Anharmonic zero-point energy of bromoalumane

In dimensionless normal coordinates q ∈ ℝ⁶, without rotational and Coriolis terms, model bromoalumane (SMILES [AlH2][Br]) by H = Σωᵢ(pᵢ² + qᵢ²)/2 + V₃ + V₄ + 3Σqᵢ⁶, with pᵢ = −i∂ᵢ. In cm⁻¹, ω₁ = 1980 (Al–H stretch), ω₂ = 1963 (Al–H stretch), ω₃ = 780 (bend), ω₄ = 593 (bend), ω₅ = 492 (bend) and ω₆ = 405 (Al–Br stretch), and

V₃ = −371q₁²q₂ − 276q₁q₃q₅ − 123q₂³ + 89q₂q₃² + 155q₂q₄² + 188q₂q₅² − 12q₃³ − 18q₃q₄² + 24q₃q₅² − 17q₆³,
V₄ = 12q₁⁴ + 63q₁²q₂² − 36q₁²q₃² − 48q₁²q₄² − 51q₁²q₅² − 0.33q₁²q₆² + 161q₁q₂q₃q₅ + 10q₂⁴ − 31q₂²q₃² − 46q₂²q₄² − 52q₂²q₅² + 0.81q₂²q₆² + 3.8q₃⁴ + 9.7q₃²q₄² + 37q₃²q₅² + 0.33q₃²q₆² + 7.4q₄⁴ + 15q₄²q₅² − 0.44q₄²q₆² + 11q₅⁴ + q₆⁴.

These are the leading terms, rounded, of a fit to B3LYP/def2-TZVPP gradients, and the sextic wall is added by hand. Bound the lowest eigenvalue E. All claims are about this model, not about experiment.

Bounds, including any figure marked "at least", are rounded outwards (lower ones down, upper ones up), and the threshold for t is rounded up. Widths and percentages come from the printed numbers.

The wall is needed. Without it, the potential along q = t(0, −1, 0, 0, 1, 0) is 1227.5t² − 65t³ − 31t⁴, negative beyond t = 5.34, so a wave packet moved out there has arbitrarily low energy.

The harmonic ground state has energy 3106.5, plus ¾(12 + 10 + 3.8 + 7.4 + 11 + 1) + ¼(63 − 36 − 48 − 51 − 0.33 − 31 − 46 − 52 + 0.81 + 9.7 + 37 + 0.33 + 15 − 0.44) = −0.8325 from V₄ and 33.75 from the wall. So E ≤ 3139.4175. At second order, V₃'s mean slopes lower this by 154²/3926 + 15²/1560 + 25.5²/810 = 6.99, and its three-quantum states by 16.48 (5.81 from q₁²q₂). The result, 3115.95, is no bound.

For polynomials Wᵢ(q), ‖(∂ᵢ + Wᵢ)ψ‖² ≥ 0 says that pᵢ² ≥ ∂ᵢWᵢ − Wᵢ². So E ≥ L if the potential plus Σωᵢ(∂ᵢWᵢ − Wᵢ²)/2 − L is a sum of squares. A semidefinite program finds W and Gram matrices of sizes 36, 26, 14 and 8, which are then made exact and checked. The slack is the distance from L to the best upper bound, 3114.24, relative to the 25.2 by which the harmonic state lies above that.

terms in Wᵢ | coefficients | L | slack | time
linear | 17 | 1777.0 | 5310% | 500 ms
linear, and qᵢ², qᵢ³ | 26 | 2407.3 | 2810% | 900 ms
any quadratic (without qᵢ³) | 62 | 2422.6 | 2740% | 600 ms
cubic in qᵢ and one other mode | 102 | 3004.2 | 437% | 700 ms
any cubic | 174 | 3099.0 | 60% | 1.1 s

Ritz's method gives E ≤ 3130.29 with up to 2 quanta (28 states), 3114.63 with up to 4 quanta (210 states), 3114.34 with up to 6 quanta (924 states) and 3114.24 with up to 10 quanta (8008 states).

The last certificate's largest terms are

W₁ ≈ 0.997q₁ − 0.124q₁q₂ − 0.071q₃q₅ + 0.027q₂q₃q₅
W₂ ≈ 0.993q₂ − 0.075 − 0.06q₂² − 0.058q₁²
W₃ ≈ 1.01q₃ − 0.094q₁q₅ + 0.061q₂q₃ + 0.037q₁q₂q₅
W₄ ≈ 1.017q₄ + 0.112q₂q₄ − 0.049q₁²q₄ − 0.03q₂²q₄
W₅ ≈ 0.984q₅ + 0.17q₂q₅ − 0.123q₁q₃ + 0.051q₁q₂q₃
W₆ ≈ 1.016q₆ − 0.039 − 0.039q₆² + 0.022q₆³

To first order, −371q₁²q₂ calls for 2·(−371)/5923 = −0.13 as the coefficient of q₁q₂ in W₁; the optimum has −0.12. The dual program is a relaxation: it minimizes the energy over moments of q that obey just these inequalities. The next table gives the fall in L when one Wᵢ alone is kept linear, and uncertified moments for linear W / cubic W / the best Ritz state.

mode | loss | ⟨q⟩ | ⟨q²⟩ | ⟨q⁴⟩
1 (1980) | 50 | 0 | 0.817 / 0.514 / 0.507 | 6.04 / 0.77 / 0.77
2 (1963) | 100 | −0.218 / 0.078 / 0.076 | 0.918 / 0.523 / 0.514 | 7.45 / 0.80 / 0.79
3 (780) | 7.7 | 0.001 / 0.019 / 0.017 | 1.134 / 0.494 / 0.486 | 11.65 / 0.74 / 0.69
4 (593) | 5.3 | 0 | 0.884 / 0.497 / 0.487 | 7.09 / 0.75 / 0.69
5 (492) | 6.0 | 0 | 1.326 / 0.486 / 0.477 | 15.91 / 0.73 / 0.66
6 (405) | 7.0 | 0.025 / 0.054 / 0.050 | 0.503 / 0.482 / 0.472 | 0.63 / 0.70 / 0.65

Of the first row's slack, the second row (one-mode terms) removes 47%, and the fourth (those and pairs of modes) 92%. For this model of bromoalumane, 3099.0 ≤ E ≤ 3114.24, a width of 0.49% of E. The harmonic value 3106.5 is not excluded, and the second-order one is too high by at least 1.7. With the wall raised from 3, the same methods give [3137, 3169] (width 32) at 9 and [3243, 3307] (width 64) at 30.

Gaps and ratios use the printed bounds unless stated. Intermediate decimals and uncertified values are each rounded from full precision. The final lower bound is the row 'any cubic', and needs its whole certificate, not just the terms printed.